TE gap above band 4 of a rectangular photonic crystal of round holes, with plane group pg

Light in the plane of an infinite crystal obeys −∇·(∇H/ε) = (2πν)² H, for the field perpendicular to the plane, where ν is 1 over the vacuum wavelength. The cell is spanned by perpendicular vectors of lengths 1 and 0.8. With centres in fractional coordinates, ε = 1 in discs of radius 0.17 centred at (0.45, 1/2) and (0.55, 0); ε = 1 in discs of radius 0.13 centred at (0.05, 0.05) and (0.95, 0.55); and ε = 12 elsewhere. Bound max ν₄(k) and min ν₅(k) over the Brillouin zone.

Bounds, including that on |k|, are rounded outwards (lower ones down, upper ones up). So are the percentages that bound gap/midgap, which come from the printed bounds on ν.

Wave vectors are listed in the reciprocal basis, so exp(2πi G·r) is periodic for integers G = (h, j), and |G|² = h² + 1.5625j². The discs fill f = 2×π×0.17²/0.8 ≈ 0.2270 and 2×π×0.13²/0.8 ≈ 0.1327 of the cell. So 1/ε has mean 0.4131 and Fourier coefficients (11/12) × Σ f F S, where F = 2J₁(x)/x at x = 2π|G| × radius, and S is the mean of exp(−2πi G·r) over the centres. These are the first few, with each entry calculated from unrounded values:

G | G² | x | F | S | coefficient
(1, 0) | 1 | 1.07, 0.82 | 0.864, 0.919 | −0.951, 0.951 | −0.0646
(0, 1) | 1.5625 | 1.34, 1.02 | 0.793, 0.875 | 0, 0 | 0
(1, 1) | 2.5625 | 1.71, 1.31 | 0.676, 0.801 | 0.309i, −0.095 − 0.294i | −0.0093 + 0.0149i
(2, 0) | 4 | 2.14, 1.63 | 0.528, 0.702 | 0.809, 0.809 | 0.1580
(2, 1) | 5.5625 | 2.52, 1.93 | 0.391, 0.603 | −0.588i, −0.182 − 0.559i | −0.0133 − 0.0888i
(0, 2) | 6.25 | 2.67, 2.04 | 0.337, 0.562 | 1, 0.809 − 0.588i | 0.1255 − 0.0402i
(1, 2) | 7.25 | 2.88, 2.20 | 0.267, 0.506 | −0.951, 0.769 − 0.559i | −0.0055 − 0.0344i

Write [g] for a function's matrix in the kept plane waves. Ritz's method, with [1/ε], gives upper bounds. By Cauchy–Schwarz, multiplication by a positive g is at least the operator that is [1/g]⁻¹ on those waves and 0 on the rest. Apply that to g = 1/ε − 1/c, with a constant c > 12. The omitted waves then decouple and see ε = c. So replacing [1/ε] by 1/c + [1/g]⁻¹ gives lower bounds, so long as each omitted wave has |k + G|² ≥ cν².

Symmetry and time reversal leave 1/4 of the zone, a quadrilateral with corners Γ = (0, 0), X = (1/2, 0), Y = (0, 1/2) and S = (1/2, 1/2). There |k| ≤ 0.801, so c = (least omitted |G| − 0.801)²/0.65², rounded down, serves up to ν = 0.65. The usual inverse rule, [ε]⁻¹, is the limit c → ∞, which has no such guarantee. Where a coarse search puts the edges:

waves | next G² | c | ν₄ at (3/8, 0) | ν₅ at (0, 3/8) | ν₅ by the inverse rule | time
21 | 9 | 11.4 | ≤ 0.726, no lower bound | ≤ 0.820, no lower bound | 0.517 | 4 ms
59 | 25 | 41.7 | [0.469, 0.619] | [0.518, 0.656] | 0.530 | 14 ms
199 | 80.5625 | 158 | [0.478, 0.531] | [0.531, 0.585] | 0.533 | 0.1 s
603 | 239.0625 | 508 | [0.479, 0.501] | [0.534, 0.564] | 0.535 | 1.8 s

With 603 waves, the symmetry points and corners have:

k | vacuum ν² | ν₄ | ν₅
Γ | 0, 1 (×2), 25/16 (×2) | [0.453, 0.477] | [0.541, 0.567]
X | 1/4 (×2), 29/16 (×4) | [0.476, 0.499] | [0.559, 0.585]
Y | 0.39 (×2), 1.39 (×4) | [0.404, 0.418] | [0.536, 0.565]
S | 0.64 (×4), 2.64 (×4) | [0.322, 0.339] | [0.612, 0.637]

The quadratic form is convex in k. So on a triangle, the top Ritz value in the centre's four lowest states is greatest at a corner, and bounds ν₄ from above. Five triangles give ν₄ ≤ 0.556:

corners | its ν there
Γ, Y, (1/4, 1/4) | 0.546, 0.491, 0.490
Γ, X, (1/4, 1/4) | 0.533, 0.556, 0.499
(1/4, 1/4), Y, S | 0.486, 0.478, 0.393
(1/4, 1/4), X, (1/2, 1/4) | 0.484, 0.542, 0.454
(1/4, 1/4), (1/2, 1/4), S | 0.486, 0.450, 0.371

For ν₅, take the lower-bound form, replace it by its tangent in k at the centre, and add a large penalty, of rank four, on its own four lowest states there. The least eigenvalue is then at most ν₅², and concave in k, so it's least at a corner. Five triangles give ν₅ ≥ 0.495:

corners | its ν there
Γ, (0, 1/4), (1/4, 1/4) | 0.516, 0.536, 0.515
Γ, X, (1/4, 1/4) | 0.510, 0.541, 0.536
(0, 1/4), Y, (1/4, 1/4) | 0.533, 0.510, 0.537
(1/4, 1/4), Y, S | 0.541, 0.495, 0.594
(1/4, 1/4), X, S | 0.539, 0.518, 0.590

Now bisect the worst cell repeatedly, each half keeping its parent's bound if that is better.

triangles | max ν₄ ≤ | min ν₅ ≥ | gap/midgap ≥ | time
2 + 2 | 0.627 | 0.462 | not proved | 2.6 s
5 + 5 | 0.556 | 0.495 | not proved | 8.6 s
20 + 20 | 0.508 | 0.531 | 4.4% | 31 s
80 + 80 | 0.501 | 0.533 | 6.1% | 140 s

So 0.501 < ν < 0.533 has no TE mode. Conversely ν₄ ≥ 0.479 at (3/8, 0) and ν₅ ≤ 0.564 at (0, 3/8), which encloses both edges and limits the ratio to 16.3%. Before rounding, the cutoff's uncertainty in those two levels makes up nearly all of the enclosures' combined width. The Ritz states of ν₄ at X and ν₅ at Γ hold 87% and 83% of their electric energy where ε = 12.

TM modes fill this gap: band 5 runs from below 0.45 at Γ to above 0.543 at S and band 7 runs from below 0.535 at Γ to above 0.603 at Y.

With 293 waves and other sizes:

radius | max ν₄ | min ν₅
0.155, 0.115 | [0.446, 0.473] | [0.488, 0.524]
0.165, 0.125 | [0.464, 0.499] | [0.516, 0.561]
0.175, 0.135 | [0.488, 0.545] | [0.548, 0.599]
0.185, 0.145 | [0.521, 0.616] | [0.585, 0.647]